Rabi model: bounds on ⟨σz⟩

A doublet (σz = ±1, σ₊ = σ₋† = |↑⟩⟨↓|) couples to an untruncated oscillator a. In units of a's quantum,
H = a†a + 0.1σz + 1.5(a + a†)(σ₊ + σ₋).
Enclose ⟨σz⟩ in the lowest of the states that H connects to |0,↓⟩ (no quanta).

Bounds are rounded outwards (lower ones down, upper ones up), and pivots are rounded down. Widths come from the printed numbers.

aσ₊ annihilates |0,↓⟩, and a†σ₊ and a†σ₋ alternately generate |0,↓⟩, |1,↑⟩, |2,↓⟩, |3,↑⟩, |4,↓⟩, …. In this chain d(n) = ⟨n|H|n⟩ and β(n) = ⟨n−1|H|n⟩², counting sites from 0.
|2j,↓⟩: d(2j) = 2j − 0.1, β(2j) = 2.25(2j).
|2j+1,↑⟩: d(2j+1) = (2j+1) + 0.1 = 2j + 1.1, β(2j+1) = 2.25(2j+1).
Thus d = −0.1, 1.1, 1.9, 3.1, 3.9, 5.1, 5.9, 7.1, … and β = 0, 2.25, 4.5, 6.75, 9, 11.25, 13.5, 15.75, ….

The lowest state is a trial state for H + εσz, whose lowest level therefore obeys E(ε) ≤ E(0) + ε⟨σz⟩. So E(0) is needed from above, and E(±ε) from below. The state ψ = (128, −184, 200, −169, 129, −85, 53, −29, 16, −7, 3) has Σψ² = 146631 and Σdψ² = −1638.4 + 37241.6 + 76000 + 88539.1 + 64899.9 + 36847.5 + 16573.1 + 5971.1 + 2022.4 + 445.9 + 89.1 = 326991.3, and the links subtract 2(23552√2.25 + 36800√4.5 + 33800√6.75 + 21801√9 + 10965√11.25 + 4505√13.5 + 1537√15.75 + 464√18 + 112√20.25 + 21√22.5) ≥ 657225, so ⟨H⟩ ≤ (326991.3 − 657225)/146631 ≤ −2.2521. Its own value of σz, (−16384 + 33856 − 40000 + 28561 − 16641 + 7225 − 2809 + 841 − 256 + 49 − 9)/146631 ≈ −0.0380, is no bound.

For ε = 0.05, d(2j) = 2j − 0.15 and d(2j+1) = 2j + 1.15. For any weight q > 0, a link can lower the energy by at most qψ(n)² + (β/q)ψ(n−1)², by a completed square. So H ≥ diag R, with R(n) = d(n) − q(n) − β(n+1)/q(n+1) and q(0) = 0. The weights q(2j) = 0.9(2j) and q(2j+1) = 0.9(2j+1) give
R(2j) = 2j − 0.15 − 0.9(2j) − 2.5 = 0.2j − 2.65,
R(2j+1) = 2j + 1.15 − 0.9(2j+1) − 2.5 = 0.2j − 2.25.
Beyond site 10, R(n) ≥ R(12) = −1.45 ≥ x = −2.2547, so there the pivots of H − x, eliminated inwards by p(n) = d(n) − x − β(n+1)/p(n+1), are at least q(n). From q(11) = 9.9, rounding down:
p(10): 12.1047 − 24.75/9.9 → 9.6047
p(9): 11.4047 − 22.5/9.6047 → 9.062
p(8): 10.1047 − 20.25/9.062 → 7.87
p(7): 9.4047 − 18/7.87 → 7.1175
p(6): 8.1047 − 15.75/7.1175 → 5.8918
p(5): 7.4047 − 13.5/5.8918 → 5.1133
p(4): 6.1047 − 11.25/5.1133 → 3.9045
p(3): 5.4047 − 9/3.9045 → 3.0996
p(2): 4.1047 − 6.75/3.0996 → 1.9269
p(1): 3.4047 − 4.5/1.9269 → 1.0693
p(0): 2.1047 − 2.25/1.0693 → 0.0005
All are positive, so E(0.05) ≥ −2.2547.

For ε = −0.05, d(2j) = 2j − 0.05 and d(2j+1) = 2j + 1.05. The same q gives R(2j) = 0.2j − 2.55 and R(2j+1) = 0.2j − 2.35. Beyond site 10, R(n) ≥ R(11) = −1.35 ≥ x = −2.251, and from q(11) = 9.9:
p(10): 12.201 − 24.75/9.9 → 9.701
p(9): 11.301 − 22.5/9.701 → 8.9816
p(8): 10.201 − 20.25/8.9816 → 7.9463
p(7): 9.301 − 18/7.9463 → 7.0357
p(6): 8.201 − 15.75/7.0357 → 5.9624
p(5): 7.301 − 13.5/5.9624 → 5.0368
p(4): 6.201 − 11.25/5.0368 → 3.9674
p(3): 5.301 − 9/3.9674 → 3.0325
p(2): 4.201 − 6.75/3.0325 → 1.9751
p(1): 3.301 − 4.5/1.9751 → 1.0226
p(0): 2.201 − 2.25/1.0226 → 0.0007
So E(−0.05) ≥ −2.251.

Hence ⟨σz⟩ ≥ (−2.2547 + 2.2521)/0.05 = −0.052 and ⟨σz⟩ ≤ (−2.2521 + 2.251)/0.05 = −0.022. With more digits in the energies:
last site kept | ε | lower | upper | width/range of σz
5 | ±0.1 | −0.84 | 0.80 | 0.82
5 | ±0.01 | −8.1 | 8.0 | 8.1
5 | ±0.001 | −80 | 80 | 80
10 | ±0.1 | −0.052 | −0.022 | 0.015
10 | ±0.01 | −0.058 | −0.016 | 0.021
10 | ±0.001 | −0.23 | 0.16 | 0.20
17 | ±0.1 | −0.050 | −0.023 | 0.014
17 | ±0.01 | −0.0381 | −0.0354 | 0.0014
17 | ±0.001 | −0.03688 | −0.03662 | 1.3e-4

The curvature −E″(0) ≈ 0.26 adds about 0.26|ε| to the width at small ε, while errors in the energies are divided by |ε|. From the row with last site 17 and ε = ±0.001, −0.03688 ≤ ⟨σz⟩ ≤ −0.03662.